Free energy of the spin-½ Heisenberg ferromagnet in a field on the trilayer square lattice at T = 5

The infinite trilayer square lattice has sites A, B and C in each cell (x,y). The bonds are A–A(1,0), A–A(0,1), A–B, B–B(1,0), B–B(0,1), B–C, C–C(1,0), C–C(0,1) and their translates, where a bare letter means cell 0. Each site has Pauli matrices σ = (X, Y, Z), and H is the sum of −σᵢ·σⱼ over bonds and −2 Zᵢ over sites. Bound f = −T ln tr e^(−H/T) per site.

Bounds are rounded outwards (lower ones down, upper ones up). Gaps and their scale Δ come from the printed numbers, and Δ is rounded up.

Cover the lattice with copies of a tile of N sites. The product of their Gibbs states gives Nf ≤ −T ln tr e^(−H_tile/T) + ⟨cut bonds⟩ (Gibbs–Bogoliubov). For a lower bound, put bonds related by H's symmetries in one class, and divide each coupling in the tile by the share of its class that the tiles keep. H is then the mean of that tiling's symmetric images, and as f is concave in H, Nf is at least the scaled tile's free energy.

The tile 1 = A, 2 = B, 3 = C has these levels, with Sᶻ = ΣZᵢ/2.
total spin 1/2: 0, 4
total spin 3/2: −2
These are without the field, which adds −4 Sᶻ.
The trace is e^(8/5) + e^(4/5) + e^(2/5) + 1 + 2e^(−2/5) + e^(−4/5) + e^(−6/5) ≈ 11.762, and the cut bonds add −1.2245, so f ≤ −4.5162. It lacks a class of bond, and so gives no lower bound.

The tile 1 = A(0,−1), 2 = B(0,−1), 3 = C(0,−1), 4 = A, 5 = B, 6 = C, repeated by (1,0) and (0,2), has these levels.
total spin 0: the characteristic polynomial has the factor E³ − 15E² + 27E + 51, and the levels are −1.128, 1, 3.611, 5, 12.518
total spin 1: the characteristic polynomial has the factor E⁴ − 10E³ − 8E² + 138E + 7, and the levels are −3.486, 2 − √17, −1, −0.051, 3, 4.296, 5, 2 + √17, 9.241
total spin 2: −5, −3, −1 (×2), 3
total spin 3: −7
These are without the field, which adds −4 Sᶻ.
With them unrounded, the trace is e^(19/5) + e^(3) + e^(13/5) + 2e^(11/5) + 3e^(9/5) + … ≈ 178.172, and the cut bonds add −2.42313, so f ≤ −4.7228. Scaling 1–4, 2–5, 3–6 by 4 makes the trace e^(28/5) + e^(24/5) + e^(22/5) + e^(4) + 2e^(18/5) + … ≈ 811.0, so f ≥ −5.5819.

These are the bounds from the most compact tiles found, with times that leave out that search.
N | bonds kept | f ≥ | f ≤ | time
3 | 2 of 8 | – | −4.5162 | 0.02 s
6 | 7 of 16 | −5.5819 | −4.7228 | 0.04 s
9 | 12 of 24 | −5.4460 | −4.7876 | 0.1 s
12 | 20 of 32 | −5.3173 | −4.9150 | 5 s

Now order the sites by y, then x, then letter. Give each a shield, a few earlier sites, and let h be its bonds to earlier sites plus its field. By strong subadditivity, f is at least the mean over sites of ⟨h⟩ − T[S(site and shield) − S(shield)]. Each term alone is at least −T ln λmax(R), where R is e^(−h/T) traced over the site.
A has the earlier neighbours A(−1,0), A(0,−1), and R has eigenvalues 2.144, 2.162, 2.459, 2.790. Its shield then grows by B(−1,0), B(0,−1), A(1,−1).
B has the earlier neighbours A, B(−1,0), B(0,−1), and R has eigenvalues 2.117 (×2), 2.245, 2.430 (×2), 2.565, 2.902, 3.256. Its shield then grows by C(−1,0), B(1,−1).
C has the earlier neighbours B, C(−1,0), C(0,−1), and R has eigenvalues 2.117 (×2), 2.245, 2.430 (×2), 2.565, 2.902, 3.256. Its shield then grows by C(1,−1), B(1,−1).
So −(5/3) ln(2.790 × 3.256 × 3.256) gives f ≥ −5.65. The Markov entropy decomposition instead minimizes that mean over density matrices that agree wherever their images under H's symmetries overlap, with shields grown to k sites. Its gap to the best tiling's f ≤ −4.9150 is given relative to Δ = 1.71, the most that the best lower bound lets f lie below −T ln 2.
k | unknown averages | f ≥ | gap/Δ | time
2 | 50 | −5.3038 | 23% | 0.4 s
3 | 71 | −5.2393 | 19% | 0.4 s
4 | 273 | −5.1954 | 16% | 2 s
5 | 939 | −5.1678 | 15% | 9 s

These are some uncertified averages in the density matrices that attain those bounds.
average | k = 2 | k = 3 | k = 5
⟨XX⟩ on A, A(1,0) | 0.141 | 0.125 | 0.091
⟨ZZ⟩ on A, A(1,0) | 0.524 | 0.550 | 0.585
⟨XX⟩ on A, B | 0.139 | 0.105 | 0.085
⟨ZZ⟩ on A, B | 0.541 | 0.575 | 0.616
⟨XX⟩ on B, B(1,0) | 0.136 | 0.111 | 0.078
⟨ZZ⟩ on B, B(1,0) | 0.558 | 0.608 | 0.650
⟨Z⟩ on A | 0.681 | 0.705 | 0.741
⟨Z⟩ on B | 0.709 | 0.754 | 0.790
⟨ZZ⟩ on A, B(−1,0) | 0.555 | 0.563 | 0.597

With translations as the only lattice symmetry, k = 3 gives −5.2777. For comparison, the high-temperature series −T ln 2 − 6T⁻¹ − 8T⁻² − (88/3)T⁻³ is no bound. It is set beside the bounds on f here.
T | k = 3 ≥ | tiles ≤ | series
20 | −14.237 | −14.114 | −14.187
10 | −7.739 | −7.507 | −7.641
5 | −5.240 | −4.915 | −5.220
5/2 | −4.734 | −4.598 | −7.290
5/4 | −4.673 | −4.653 | −25.805